The ³I terms of f⁴ with a reversed quadrupole force: a test of Hund's first rule by pair counting

Four electrons occupy the 14 states of one l = 3 shell, without spin–orbit coupling. They interact with the Slater–Condon parameters F₂ = −5, F₄ = 9 and F₆ = 1 (F₂ = F²/225, F₄ = F⁴/1089, F₆ = F⁶/7361.64, and F⁰ is dropped). Bound E, the lowest of the two ³I terms, and compare it with the term that Hund's rules pick.

Bounds are rounded outwards (lower ones down, upper ones up). Gaps and percentages come from the printed numbers.

H = Σ V_λ n_λ, where n_λ counts the pairs of orbital angular momentum λ, and the V_λ for λ = 0, 1, … are
¹S: 60 F₂ + 198 F₄ + 1716 F₆ = 3198
³P: 45 F₂ + 33 F₄ − 1287 F₆ = −1215
¹D: 19 F₂ − 99 F₄ + 715 F₆ = −271
³F: −10 F₂ − 33 F₄ − 286 F₆ = −533
¹G: −30 F₂ + 97 F₄ + 78 F₆ = 1101
³H: −25 F₂ − 51 F₄ − 13 F₆ = −347
¹I: 25 F₂ + 9 F₄ + F₆ = −43
Hund's term ⁵I occurs once and contains the determinant with m = 3, 2, 1, 0 up. That has n₁ = 3/7, n₃ = 5/3 and n₅ = 82/21, so E(⁵I) = −2764.

Minimizing ⟨H⟩ over mean n_λ ≥ 0, under conditions that every state obeys, bounds E from below. Of the 6 pairs, spin 1 makes Y = n₁ + n₃ + n₅ = S(S + 1)/2 + 3·4·2/8 = 4 triplets. L = 6 fixes X = 2 n₁ + 6 n₂ + 12 n₃ + 20 n₄ + 30 n₅ + 42 n₆ at 42 + 4·2·12 = 138. So E ≥ −3520, at n₁ = 33/14, n₅ = 23/14 and n₆ = 2. The squares of the charge and spin multipoles of rank k ≤ 6 can't be negative: G_k = 4 + 2 Σ R_k n_λ ≥ 0 and G′_k = 12 + 2 (Σ_(λ odd) − 3 Σ_(λ even)) R_k n_λ ≥ 0, with the 6j symbol R_k = 7(−1)^λ{3 3 λ; 3 3 k}. With v particles unpaired (the seniority), the quasi-spin Casimir gives n₀ = (4 − v)(12 − v)/28. Only v = 4 occurs here, so n₀ = 0.

Each step imposes the violated condition that raises the bound most.
1. G′₁ = 12 + (36 n₀ − 11 n₁ + 27 n₂ − 6 n₃ + 6 n₄ + 3 n₅ − 27 n₆)/6 is −0.5 there. Imposing G′₁ ≥ 0 gives E ≥ −3483, at n₁ = 129/56, n₂ = 1/24, n₅ = 95/56 and n₆ = 47/24.
Now all 12 hold. The linear program's multipliers give a certificate, in which no term after the first is negative in this sector. Using Σ n_λ = 6,
H = −3483 + 3507 n₀ + 372 n₃ + (3850/3) n₄ + 74 G′₁ − 376 (Y − 4) + (149/6) (X − 138) ≥ −3483.

The best ³I vector in 7 determinants, with n_λ ≈ 0, 0.93, 0.47, 1.17, 0.09, 1.90, 1.44, gives E ≤ −2503. Its excess of 980 over −3483 comes from the certificate's terms (multiplier times value in the unrounded state), led by 372·1.17 for n₃ (44%), 74·5.84 for G′₁ (44%) and (3850/3)·0.0874 for n₄ (11%). The other 1% is rounding. The linear program (3 ms) leaves a gap of 375% of 261, that vector's distance to ⁵I. For O cubic in the fermion operators, O†O + OO† ≥ 0 has no three-body part. These T1 and T2 conditions (0.1 s) raise the bound to −3079 (gap 221%).
So −315 ≤ E − E(⁵I) ≤ 261, with the lower bound from the run with T1 and T2, whose own certificate isn't printed. That leaves their order unproved.

Lower and upper bounds on the lowest term of each of these types, measured from ⁵I:
term | how many | linear program | + T1, T2 | at most
³P | 3 | −1452 | −1129 | −430
³D | 2 | −1397 | −1072 | −358
³F | 4 | −1314 | −964 | 246
³G | 3 | −1204 | −797 | 239
³H | 4 | −1017 | −580 | −20
³I | 2 | −719 | −315 | 261
³K | 2 | −322 | 0 | 638
³L | 1 | 174 | 400 | 1854
³M | 1 | 732 | 1119 | 1479